Three-index conditions on a few orbitals: triplet RuF₆, (12e, 10o)

The model geometry, chosen for the triplet, is Oh, with these bond lengths in Å: each Ru–F 1.82. H is the Coulomb Hamiltonian of 12 electrons in the 10 natural orbitals of a ³B₂g CASSCF/def2-SVP (core potential on Ru) solution, with 29 inner orbitals (8 ag, 1 b₁g, 1 b₂g, 1 b₃g, 6 b₁u, 6 b₂u, 6 b₃u) kept full. This finite model is defined by its integrals in double precision, and its lower bounds say nothing about the continuum.

Orbitals (D2h labels; main atomic weights):
1 (b₁g): π(Ru–F2, Ru–F5); F2/F5 2p 66%, Ru 4d 25%
2 (b₃g): π(Ru–F); F2/F5 2p 60%, Ru 4d 26%
3 (ag): σ(Ru–F); Ru 4d 33%, F2/F5 2p 32%, F1/F4 2p 18%
4 (ag): σ(Ru–F); Ru 4d 37%, F1/F4 2p 36%
5 (b₂g): π(Ru–F1, Ru–F4); F1/F4 2p 61%, Ru 4d 33%
6 (b₃g): π*(Ru–F); Ru 4d 71%, F2/F5 2p 18%
7 (b₁g): π*(Ru–F); Ru 4d 70%, F2/F5 2p 17%
8 (b₂g): π*(Ru–F); Ru 4d 62%, F1/F4 2p 23%
9 (ag): σ*(Ru–F); Ru 4d 54%, F1/F4 2p 22%
10 (ag): σ*(Ru–F); Ru 4d 50%, F3/F6 2p 21%

The determinant Φ with occupations |2222211000⟩ and unpaired spins up lies at −689.9413 hartree. E is H's lowest triplet eigenvalue, in millihartree (mEh) from there, and −E will be called the correlation energy. On which orbitals must T1 and T2′ be imposed to mend the DQG lower bound?

Energy bounds are rounded outwards (lower ones down, upper ones up). The gaps and percentages that follow come from the printed numbers.

⟨H⟩ is linear in the one- and two-electron density matrices (the moments), so its minimum under conditions that every state obeys is a lower bound, here certified in interval arithmetic. The minimizing moments are called the optimum. With annihilators a, occupations n = a†a and their total N, ⟨B†B⟩ ≥ 0 for any linear combination B of monomials aa (D), a†a† (Q) or a†a (G). For aaa (T1) or a†aa (T2), the three-electron terms cancel in ⟨B†B + BB†⟩ ≥ 0. T2′ is ⟨B†B + CC†⟩ ≥ 0, where C is of type a†aa and B adds single annihilators to it. The moments are averaged over the triplet (Ψ's below, too), and obey the sum rules ⟨S²⟩ = 2 and ⟨X(N − 12)⟩ = 0 for X = 1 or a†a.

Full CI (5,220 ³B₂g functions) gives a state Ψ with the leading weights |2222211000⟩ 0.909, |2222011200⟩ 0.013, |2222111100⟩ 0.0096, |2221111110⟩ 0.0096, |2211211011⟩ 0.0053, |2212111101⟩ 0.0052 and occupations 1.984, 1.983, 1.965, 1.959, 1.936, 1.013, 1.013, 0.068, 0.044, 0.034. Another triplet lies only about 25 mEh higher, so an optimum may resemble a mixture of states more than Ψ. Ψ proves E ≤ −105.784 and is numerically exact, so a lower bound's gap to that is its own slack. DQG gives E ≥ −128.2 in 0.9 s, a gap of 22.416 mEh, or 21% of the correlation energy.

Restricted to k orbitals, T1 and T2′ are matrices with one row for each operator, or k(2k² − k + 1) spin-adapted rows. The DQG optimum, with (uncertified) occupations 1.975, 1.974, 1.957, 1.949, 1.922, 0.954, 0.952, 0.217, 0.054, 0.046, violates them by over 10⁻⁵ on 5 of the 45 pairs, 47 of the 120 triples and 160 of the 210 quadruples of orbitals. An eigenvalue is the least value of a condition's mean square over B with coefficients of norm 1. Each line below adds the conditions on one of the most violated sets to DQG, or on all sets of a size at once, as separate matrices.
orbitals | rows | lowest eigenvalue | E ≥ | DQG gap closed
{5,8} | 14 | −0.016 | −127.6 | 2.7%
{1,7} | 14 | −0.0074 | −128.0 | 0.9%
{5,8,9} | 48 | −0.017 | −127.5 | 3.1%
{4,5,8} | 48 | −0.017 | −127.5 | 3.1%
{5,8,10} | 48 | −0.017 | −127.5 | 3.1%
{2,5,6,8} | 116 | −0.019 | −126.8 | 6.2%
{1,5,7,8} | 116 | −0.018 | −127.0 | 5.4%
{5,8,9,10} | 116 | −0.017 | −127.5 | 3.1%
{4,5,8,9} | 116 | −0.017 | −127.5 | 3.1%
all pairs | 630 | – | −127.4 | 3.6%
all triples | 5760 | – | −126.4 | 8.0%

Now grow the best of those quadruples, 2 [π(Ru–F)], 5 [π(Ru–F1, Ru–F4)] and 6, 8 [π*(Ru–F)], by adding each time the orbital that exposes the lowest eigenvalue. The DQG optimum violates T1 on the set. For B = a₈↓a₈↑a₅↑ (braces are anticommutators), {B†, B} = n₅↑n₈↑n₈↓ + (1−n₅↑)(1−n₈↑)(1−n₈↓) = 1 − n₅↑ − n₈↑ − n₈↓ + n₅↑n₈↑ + n₅↑n₈↓ + n₈↑n₈↓ has the mean 0.001 in Ψ, but −0.016 in that optimum. With 116 rows on {2,5,6,8} (0.8 s), E ≥ −126.8: 6.2% of the DQG gap is closed.

Adding orbital 1, 3, 4, 7, 9 or 10 would expose an eigenvalue of −0.00046, −0.00040, −0.0012, −0.0078, −0.00077 or −0.00036, so 7 [π*(Ru–F)] is next. The previous optimum violates T1 on the enlarged set. Take B₁ = a₇↑a₅↓a₅↑, B₂ = a₈↓a₇↑a₅↑ and B₃ = a₈↑a₇↓a₅↑.
rounded mean of | Ψ | optimum
{B₁†, B₁} = n₅↑n₅↓n₇↑ + (1−n₅↑)(1−n₅↓)(1−n₇↑) = 1 − n₅↑ − n₅↓ − n₇↑ + n₅↑n₅↓ + n₅↑n₇↑ + n₅↓n₇↑ | 0.4876 | 0.4630
{B₂†, B₂} = n₅↑n₇↑n₈↓ + (1−n₅↑)(1−n₇↑)(1−n₈↓) | 0.0124 | 0.0167
{B₃†, B₃} = n₅↑n₇↓n₈↑ + (1−n₅↑)(1−n₇↓)(1−n₈↑) | 0.0060 | 0.0152
{B₁†, B₂} = −[n₅↑n₇↑ − (1−n₅↑)(1−n₇↑)]a†₅↓a₈↓ = (1 − n₅↑ − n₇↑)a†₅↓a₈↓ | 0.0145 | 0.0193
{B₁†, B₃} = [n₅↑ + (1−n₅↑)]a†₅↓a†₇↑a₈↑a₇↓ = a†₅↓a†₇↑a₈↑a₇↓ | −0.0363 | −0.0467
{B₂†, B₃} = [n₅↑ + (1−n₅↑)]a†₇↑a†₈↓a₈↑a₇↓ = a†₇↑a†₈↓a₈↑a₇↓ | −0.0003 | 0.0156
For B = B₁ − 4B₂ + 5B₃, the last column gives ⟨B†B + BB†⟩ = 0.4630 + 16×0.0167 + 25×0.0152 − 8×0.0193 − 10×0.0467 − 40×0.0156 = −0.1352, against 0.3690 in Ψ. With 230 rows on {2,5,6,7,8} (1 s), E ≥ −126.5: 7.6% of the DQG gap is closed.

Adding orbital 1, 3, 4, 9 or 10 would expose an eigenvalue of −0.012, −0.0013, −0.0030, −0.0041 or −0.0028, so 1 [π(Ru–F2, Ru–F5)] is next. The previous optimum violates T1 on the enlarged set. For B = a₇↓a₇↑a₁↑, {B†, B} = n₁↑n₇↑n₇↓ + (1−n₁↑)(1−n₇↑)(1−n₇↓) = 1 − n₁↑ − n₇↑ − n₇↓ + n₁↑n₇↑ + n₁↑n₇↓ + n₇↑n₇↓ has the mean 0.008 in Ψ, but −0.008 in that optimum.
The previous optimum violates T2′ on the enlarged set. Take B₁ = a†₈↓a₇↑a₁↑, B₂ = a†₁↓a₇↑a₅↑, B₃ = a†₅↓a₇↑a₁↑ and B₄ = a†₁↓a₈↑a₁↑.
rounded mean of | Ψ | optimum
{B₁†, B₁} = n₁↑n₇↑(1−n₈↓) + (1−n₁↑)(1−n₇↑)n₈↓ = n₈↓ + n₁↑n₇↑ − n₁↑n₈↓ − n₇↑n₈↓ | 0.4828 | 0.4360
{B₂†, B₂} = (1−n₁↓)n₅↑n₇↑ + n₁↓(1−n₅↑)(1−n₇↑) | 0.0200 | 0.0285
{B₃†, B₃} = n₁↑(1−n₅↓)n₇↑ + (1−n₁↑)n₅↓(1−n₇↑) | 0.0146 | 0.0079
{B₄†, B₄} = n₁↑(1−n₁↓)n₈↑ + (1−n₁↑)n₁↓(1−n₈↑) | 0.0079 | 0.0061
{B₁†, B₂} = −[n₇↑ + (1−n₇↑)]a†₁↑a†₁↓a₈↓a₅↑ = −a†₁↑a†₁↓a₈↓a₅↑ | 0.0000 | −0.0009
{B₁†, B₃} = −[n₁↑n₇↑ − (1−n₁↑)(1−n₇↑)]a†₅↓a₈↓ = (1 − n₁↑ − n₇↑)a†₅↓a₈↓ | 0.0183 | 0.0224
{B₁†, B₄} = [n₁↑ + (1−n₁↑)]a†₁↓a†₇↑a₈↓a₈↑ = a†₁↓a†₇↑a₈↓a₈↑ | 0.0098 | 0.0303
{B₂†, B₃} = −[n₇↑ + (1−n₇↑)]a†₅↑a†₅↓a₁↓a₁↑ = −a†₅↑a†₅↓a₁↓a₁↑ | −0.0008 | −0.0035
{B₂†, B₄} = [(1−n₁↓) + n₁↓]a†₅↑a†₇↑a₈↑a₁↑ = a†₅↑a†₇↑a₈↑a₁↑ | −0.0058 | −0.0099
{B₃†, B₄} = −[n₁↑ + (1−n₁↑)]a†₁↓a†₇↑a₈↑a₅↓ = −a†₁↓a†₇↑a₈↑a₅↓ | 0.0003 | −0.0012
For B = B₁ − 3B₂ − 4B₃ − 8B₄, the last column gives ⟨B†B + BB†⟩ = 0.4360 + 9×0.0285 + 16×0.0079 + 64×0.0061 + 6×0.0009 − 8×0.0224 − 16×0.0303 − 24×0.0035 − 48×0.0099 − 64×0.0012 = −0.0853, against 0.8204 in Ψ. With 402 rows on {1,2,5,6,7,8} (1.1 s), E ≥ −125.34: 13% of the DQG gap is closed.

Adding orbital 3, 4, 9 or 10 would expose an eigenvalue of −0.0033, −0.0039, −0.0041 or −0.0030, so 9 [σ*(Ru–F)] is next. The previous optimum violates T1 on the enlarged set. Take B₁ = a₇↓a₆↑a₁↑, B₂ = a₇↑a₆↓a₁↑, B₃ = a₉↑a₈↓a₁↑ and B₄ = a₇↓a₇↑a₂↑, with {B₃†, B₄} = 0.
rounded mean of | Ψ | optimum
{B₁†, B₁} = n₁↑n₆↑n₇↓ + (1−n₁↑)(1−n₆↑)(1−n₇↓) = 1 − n₁↑ − n₆↑ − n₇↓ + n₁↑n₆↑ + n₁↑n₇↓ + n₆↑n₇↓ | 0.1734 | 0.1535
{B₂†, B₂} = n₁↑n₆↓n₇↑ + (1−n₁↑)(1−n₆↓)(1−n₇↑) | 0.1715 | 0.1488
{B₃†, B₃} = n₁↑n₈↓n₉↑ + (1−n₁↑)(1−n₈↓)(1−n₉↑) | 0.0105 | 0.0183
{B₄†, B₄} = n₂↑n₇↑n₇↓ + (1−n₂↑)(1−n₇↑)(1−n₇↓) | 0.0133 | 0.0048
{B₁†, B₂} = [n₁↑ + (1−n₁↑)]a†₆↑a†₇↓a₇↑a₆↓ = a†₆↑a†₇↓a₇↑a₆↓ | 0.1616 | 0.1485
{B₁†, B₃} = [n₁↑ + (1−n₁↑)]a†₆↑a†₇↓a₉↑a₈↓ = a†₆↑a†₇↓a₉↑a₈↓ | −0.0039 | −0.0049
{B₁†, B₄} = [n₇↓ + (1−n₇↓)]a†₁↑a†₆↑a₇↑a₂↑ = a†₁↑a†₆↑a₇↑a₂↑ | 0.0038 | 0.0044
{B₂†, B₃} = [n₁↑ + (1−n₁↑)]a†₆↓a†₇↑a₉↑a₈↓ = a†₆↓a†₇↑a₉↑a₈↓ | −0.0040 | −0.0142
{B₂†, B₄} = −[n₇↑ + (1−n₇↑)]a†₁↑a†₆↓a₇↓a₂↑ = −a†₁↑a†₆↓a₇↓a₂↑ | −0.0020 | −0.0001
For B = 2B₁ − 2B₂ − B₃ − B₄, the last column gives ⟨B†B + BB†⟩ = 4×0.1535 + 4×0.1488 + 0.0183 + 0.0048 − 8×0.1485 + 4×0.0049 − 4×0.0044 − 4×0.0142 − 4×0.0001 = −0.0109, against 0.0870 in Ψ. With 644 rows on {1,2,5,6,7,8,9} (1.8 s), E ≥ −124.85: 15% of the DQG gap is closed.

Adding orbital 3, 4 or 10 would expose an eigenvalue of −0.0044, −0.011 or −0.0055, so 4 [σ(Ru–F)] is next. The previous optimum violates T1 on the enlarged set. For B = a₉↑a₆↓a₄↑, {B†, B} = n₄↑n₆↓n₉↑ + (1−n₄↑)(1−n₆↓)(1−n₉↑) = 1 − n₄↑ − n₆↓ − n₉↑ + n₄↑n₆↓ + n₄↑n₉↑ + n₆↓n₉↑ has the mean 0.0041 in Ψ, but −0.0011 in that optimum.
The previous optimum violates T2′ on the enlarged set. Take B₁ = a†₄↓a₉↑a₈↑, B₂ = a†₆↓a₉↑a₇↑ and B₃ = a†₈↓a₉↑a₄↑.
rounded mean of | Ψ | optimum
{B₁†, B₁} = (1−n₄↓)n₈↑n₉↑ + n₄↓(1−n₈↑)(1−n₉↑) = n₄↓ − n₄↓n₈↑ − n₄↓n₉↑ + n₈↑n₉↑ | 0.9393 | 0.8989
{B₂†, B₂} = (1−n₆↓)n₇↑n₉↑ + n₆↓(1−n₇↑)(1−n₉↑) | 0.3295 | 0.3312
{B₃†, B₃} = n₄↑(1−n₈↓)n₉↑ + (1−n₄↑)n₈↓(1−n₉↑) | 0.0042 | 0.0020
{B₁†, B₂} = −[n₉↑ + (1−n₉↑)]a†₆↓a†₈↑a₇↑a₄↓ = −a†₆↓a†₈↑a₇↑a₄↓ | −0.0002 | −0.0035
{B₁†, B₃} = −[n₉↑ + (1−n₉↑)]a†₈↑a†₈↓a₄↓a₄↑ = −a†₈↑a†₈↓a₄↓a₄↑ | 0.0095 | 0.0354
{B₂†, B₃} = −[n₉↑ + (1−n₉↑)]a†₇↑a†₈↓a₆↓a₄↑ = −a†₇↑a†₈↓a₆↓a₄↑ | 0.0037 | 0.0257
For B = B₁ + B₂ − 16B₃, the last column gives ⟨B†B + BB†⟩ = 0.8989 + 0.3312 + 256×0.0020 − 2×0.0035 − 32×0.0354 − 32×0.0257 = −0.2201, against 1.9212 in Ψ. With 968 rows on {1,2,4,5,6,7,8,9} (3.4 s), E ≥ −122.12: 27% of the DQG gap is closed.

Adding orbital 3 or 10 would expose an eigenvalue of −0.0066 or −0.0080, so 10 [σ*(Ru–F)] is next. With 1,386 rows on {1,2,4,5,6,7,8,9,10} (6.5 s), E ≥ −119.94: 37% of the DQG gap is closed.

Orbital 3 [σ(Ru–F)] comes last. With 1,910 rows on {1,2,3,4,5,6,7,8,9,10} (19 s), E ≥ −107.450: 93% of the DQG gap is closed, and 1.666 mEh (1.6% of the correlation energy) is left.

Leaving one orbital out loses part of the full gain, from DQG to T1 and T2′ on all orbitals:
orbital | occupation in Ψ | E ≥ | share of the full gain lost
1 [π(Ru–F2, Ru–F5)] | 1.984 | −116.74 | 45%
2 [π(Ru–F)] | 1.983 | −116.96 | 46%
3 [σ(Ru–F)] | 1.965 | −119.94 | 60%
4 [σ(Ru–F)] | 1.959 | −120.02 | 61%
5 [π(Ru–F1, Ru–F4)] | 1.936 | −118.36 | 53%
6 [π*(Ru–F)] | 1.013 | −120.21 | 61%
7 [π*(Ru–F)] | 1.013 | −120.19 | 61%
8 [π*(Ru–F)] | 0.068 | −119.69 | 59%
9 [σ*(Ru–F)] | 0.044 | −120.58 | 63%
10 [σ*(Ru–F)] | 0.034 | −119.64 | 59%